Bottom of the lowest band, from local energies, in a square lattice with plane group p4mm

A particle in the infinite continuum has H = −∇² + V, where

V = 5 C₁ + 2 C₂ − 2.5 C₃
C₁ = cos x cos y
C₂ = cos 2x + cos 2y
C₃ = cos 2x cos y + cos x cos 2y

Lengths are in units of a/2π and energies of (2πħ/a)²/2m, for a square of side a. Reciprocal vectors G = (h, j) have integer entries, and |G|² = h² + j². Bound the least energy E₀, which is measured from V's mean.

Bounds are rounded outwards (lower ones down, upper ones up). Percentages come from the printed numbers.

Term by term V ≥ −(5×1 + 2×2 + 2.5×2) = −14, and subdividing the cell proves V ≥ v = −4.43. To improve on E₀ ≥ −4.43, write H = (∇ + ∇S)†·(∇ + ∇S) + ε, with S real and periodic. Here ε = V + ∇²S − |∇S|² is the local energy of exp(−S). The first term is nonnegative and annihilates exp(−S), so min ε ≤ E₀ ≤ max ε (Barta).

Build S from C₁, C₂ and C₃. Each symmetrized wave C below has −∇²C = tC, so its coefficient in ∇Cᵢ·∇Cⱼ is that in CᵢCⱼ times (tᵢ + tⱼ − t)/2.

wave | t | size at most
C₁ | 2 | 1
C₂ | 4 | 2
C₃ | 5 | 2
C₄ = cos x + cos y | 1 | 2
C₅ = cos 2x cos 2y | 8 | 1
C₆ = cos 3x + cos 3y | 9 | 2
C₇ = cos 3x cos y + cos x cos 3y | 10 | 2
C₈ = cos 3x cos 2y + cos 2x cos 3y | 13 | 2
C₉ = cos 4x + cos 4y | 16 | 2
C₁₀ = cos 4x cos y + cos x cos 4y | 17 | 2
C₁₁ = cos 3x cos 3y | 18 | 1
C₁₂ = cos 4x cos 2y + cos 2x cos 4y | 20 | 2

C₁² = 1/4 + (1/4) C₂ + (1/4) C₅, so |∇C₁|² = 1/2 − (1/2) C₅
C₁C₂ = C₁ + (1/2) C₇, so ∇C₁·∇C₂ = 2 C₁ − C₇
C₁C₃ = (1/4) C₄ + (1/4) C₃ + (1/4) C₆ + (1/4) C₈, so ∇C₁·∇C₃ = (3/4) C₄ + (1/4) C₃ − (1/4) C₆ − (3/4) C₈
C₂² = 1 + 2 C₅ + (1/2) C₉, so |∇C₂|² = 4 − 2 C₉
C₂C₃ = (1/2) C₄ + (1/2) C₃ + (1/2) C₈ + (1/2) C₁₀, so ∇C₂·∇C₃ = 2 C₄ + C₃ − C₈ − 2 C₁₀
C₃² = 1/2 + (1/2) C₁ + (1/4) C₂ + (1/2) C₇ + (1/4) C₉ + (1/2) C₁₁ + (1/4) C₁₂, so |∇C₃|² = 5/2 + 2 C₁ + (3/4) C₂ − (3/4) C₉ − 2 C₁₁ − (5/4) C₁₂

For S = s₁C₁ + s₂C₂ + s₃C₃, ε has mean −0.5 s₁² − 4 s₂² − 2.5 s₃², and its terms include C₁ times 5 − 2 s₁ − 4 s₁s₂ − 2 s₃², C₂ times 2 − 4 s₂ − 0.75 s₃² and C₃ times −2.5 − 5 s₃ − 0.5 s₁s₃ − 2 s₂s₃.

The coefficients 2.5, 0.5 and −0.5 would make ∇²S cancel V. Tuned for a term-by-term estimate, S = −0.5 C₃ gives
ε = −0.625 + 4.5 C₁ + 1.8125 C₂ + 0.1875 C₉ + 0.5 C₁₁ + 0.3125 C₁₂.
The waves add up to at most 9.625 in size, so E₀ ≥ −10.25, which is no better than v.

Tuned for the true minimum, S = 0.76 C₁ + 0.25 C₂ − 0.32 C₃ gives
ε = −0.7948 + 2.5152 C₁ + 0.9232 C₂ − 0.6184 C₃ + 0.6848 C₄ + 0.2888 C₅ − 0.1216 C₆ + 0.38 C₇ − 0.5248 C₈ + 0.2018 C₉ − 0.32 C₁₀ + 0.2048 C₁₁ + 0.128 C₁₂.
At (π/2, π/2), ε ≈ −2.20, and subdivision proves −2.25 ≤ ε ≤ 7.3 everywhere.

Since min ε is concave in S, it can be maximized numerically, and then proved by subdivision. The listed waves join S in order of their terms' sizes in the last ε above. The shortfall is measured from the upper end of −1.8697 ≤ E₀ ≤ −1.8696, which Ritz's method and a Schur complement give in 506 fully symmetric functions (the ground state is positive, so it has that symmetry).

waves in S | rounded coefficients of C₁, C₂, C₃ | E₀ ≥ | relative shortfall | time
C₁, C₂ and C₃ | 0.77, 0.25, −0.31 | −2.24 | 20% | 32 ms
+ C₄, C₈ | 1.0, 0.28, −0.30 | −2.19 | 17% | 45 ms
+ C₇, C₉, C₁₀ | 1.1, 0.34, −0.32 | −1.99 | 6.4% | 0.1 s
+ C₅, C₆, C₁₁, C₁₂ | 1.2, 0.37, −0.28 | −1.949 | 4.2% | 0.2 s
+ 12 more from the previous row's ε | 1.2, 0.39, −0.29 | −1.887 | 0.93% | 2.3 s

The dual of the first row minimizes the energy over densities subject only to the uncertainty relation ⟨−∇²⟩ ≥ ⟨C₁⟩²/⟨1/2 − (1/2) C₅⟩ and those for other mixtures of C₁, C₂ and C₃. These means are uncertified:

mean of | relaxed density | ground state
C₁ | −0.17 | −0.24
C₂ | −0.63 | −0.32
C₃ | 0.34 | 0.32
−∇² | 0.70 | 0.78

Second-order perturbation theory gives −5²×(1/4)/2 − 2²×1/4 − 2.5²×(1/2)/5 ≈ −4.750, which is provably too low, by about 154% of |E₀|.